Casimir inequalities for a spin-(½, ½, ½, ½, 1, ½) Heisenberg branched chain with six sites and one pendant spin per cell

Each cell n ∈ ℤ has spins aₙ, bₙ, cₙ, dₙ, fₙ and gₙ of lengths ½, ½, ½, ½, 1 and ½ (ħ = 1), and

H = Σₙ [2 (aₙ·bₙ + bₙ·dₙ + cₙ·fₙ) + 3 (aₙ·cₙ + fₙ·aₙ₊₁ + dₙ·gₙ)].

Bound the ground-state energy per cell, e, in exact rationals by adding angular momenta.

Bounds and percentage ranges are rounded outwards (lower ends down, upper ends up), but a fraction's decimal after ≈ is rounded to the nearest. The gap and percentages come from the printed bounds.

Averaged over n, let x = ⟨aₙ·bₙ⟩, y = ⟨aₙ·cₙ⟩, z = ⟨fₙ·aₙ₊₁⟩, u = ⟨bₙ·dₙ⟩, v = ⟨cₙ·fₙ⟩ and w = ⟨dₙ·gₙ⟩, so that e = 2x + 3y + 3z + 2u + 2v + 3w. A block here is two groups of spins, with one coupling inside each and one between them. The pairs in a group of total length A add up to [A(A + 1) − Σs(s + 1)]/2, and groups of lengths A ≥ B have a scalar product in [−B(A + 1), AB]. A block's lowest level is a linear inequality on the means, and a linear program combines these.

Single bonds give x ≥ −3/4, y ≥ −3/4, z ≥ −1, u ≥ −3/4, v ≥ −1 and w ≥ −3/4, so e ≥ −3/2 − 9/4 − 3 − 3/2 − 2 − 9/4 = −25/2 = −12.5.

Blocks of three spins:
- a₂·(f₁ + b₂) ≥ −½×(3/2 + 1), so x + z ≥ −5/4 (the last optimum had −7/4).
- a₂·(f₁ + c₂) ≥ −½×(3/2 + 1), so y + z ≥ −5/4 (was −7/4).
- c₁·(a₁ + f₁) ≥ −½×(3/2 + 1), so y + v ≥ −5/4 (was −7/4).
- d₁·(b₁ + g₁) ≥ −½×(1 + 1), so u + w ≥ −1 (was −3/2).
Then e = 2(x + z) + (y + z) + 2(y + v) + 2(u + w) + w ≥ −5/2 − 5/4 − 5/2 − 2 − 3/4 = −9. An optimal point is x = −1/2, y = −1/2, z = −3/4, u = −1/4, v = −3/4, w = −3/4. Such blocks of four, five or six gain nothing in x, y, z, u, v and w alone.

All two-group blocks of up to six among seven consecutive spins (ordered a₁, b₁, c₁, d₁, f₁, g₁, a₂, …), with 36 unknowns, stay at −9.

From above, take products of blocks in which two groups at full length are coupled to their least total spin. The projection theorem gives the moments, and a bond between blocks has their product. Periods of 1 and 2 cells were searched.
- Single spins, repeated every two cells: point a₁, d₁, f₁, b₂, c₂, g₂ up and b₁, c₁, g₁, a₂, d₂, f₂ down. Then x = −1/4, y = −1/4, z = −1/2, u = −1/4, v = −1/2 and w = −1/4, so e ≤ −5.
- Pairs, repeated every two cells: couple d₁ with g₁ to a singlet, so that ⟨d₁·g₁⟩ = −3/4; likewise d₂ with g₂; couple f₁ with a₂ to total spin ½, pointing up, so that ⟨f₁·a₂⟩ = −1, ⟨fᶻ₁⟩ = 2/3 and ⟨aᶻ₂⟩ = −1/6; likewise f₂ with c₂, pointing down; point a₁, b₂ up and b₁, c₁ down. Then x = (−1/4 − 1/12)/2 = −1/6, y = (−1/4 − 1/36)/2 = −5/36, z = (−1 − 1/3)/2 = −2/3, u = 0, v = (−1/3 − 1)/2 = −2/3 and w = −3/4, so e ≤ −19/3 ≈ −6.3333.
- Up to five spins, repeated every cell: couple b₁ + g₁ (spin 1) with d₁ to total spin ½, pointing up, so that, for example, ⟨b₁·d₁⟩ = −1/2, ⟨bᶻ₁⟩ = 1/3 and ⟨dᶻ₁⟩ = −1/6; couple c₁ + a₂ (spin 1) with f₁ to a singlet, so that, for example, ⟨c₁·f₁⟩ = −1. Then x = 0, y = 0, z = −1, u = −1/2, v = −1 and w = −1/2, so e ≤ −15/2 = −7.5.

Numerically, locally translation-invariant density matrices on 10 spins certify e ≥ −8.308 (1 s for the best cluster tried), and a matrix-product state of bond dimension 32 certifies e ≤ −8.191 (1 s). The gap between the rational bounds −9 and −15/2 is 1.50, about 18% of |e| ≈ 8.191. By the numerical bounds, the rational lower bound's own error is 46 to 54% of that gap.

The matrix-product state has x = −0.2769, y = −0.2541, z = −0.8444, u = −0.2908, v = −0.8944 and w = −0.6572 (uncertified). Its excess over −9 is the sum of each inequality's slack times its multiplier:

inequality | slack | multiplier | product
x + z ≥ −5/4 | 0.1287 | 2 | 0.2574
y + z ≥ −5/4 | 0.1515 | 1 | 0.1515
y + v ≥ −5/4 | 0.1015 | 2 | 0.2030
u + w ≥ −1 | 0.0520 | 2 | 0.1040
w ≥ −3/4 | 0.0928 | 1 | 0.0928

These products, from the rounded means, add up to 0.8087.

With coupling J on the y, z and w bonds, e = 2x + Jy + Jz + 2u + 2v + Jw. Other blocks then matter too:
- b₁·(a₁ + d₁) ≥ −½×(1 + 1), so x + u ≥ −1.

J | optimal x, y, z, u, v, w | e ≥
0 to 2 | −3/4, −1/4, −1/2, −1/4, −1, −3/4 | −4 − (3/2)J
2 to 8 | −1/4, −1/4, −1, −1/4, −1, −3/4 | −3 − 2J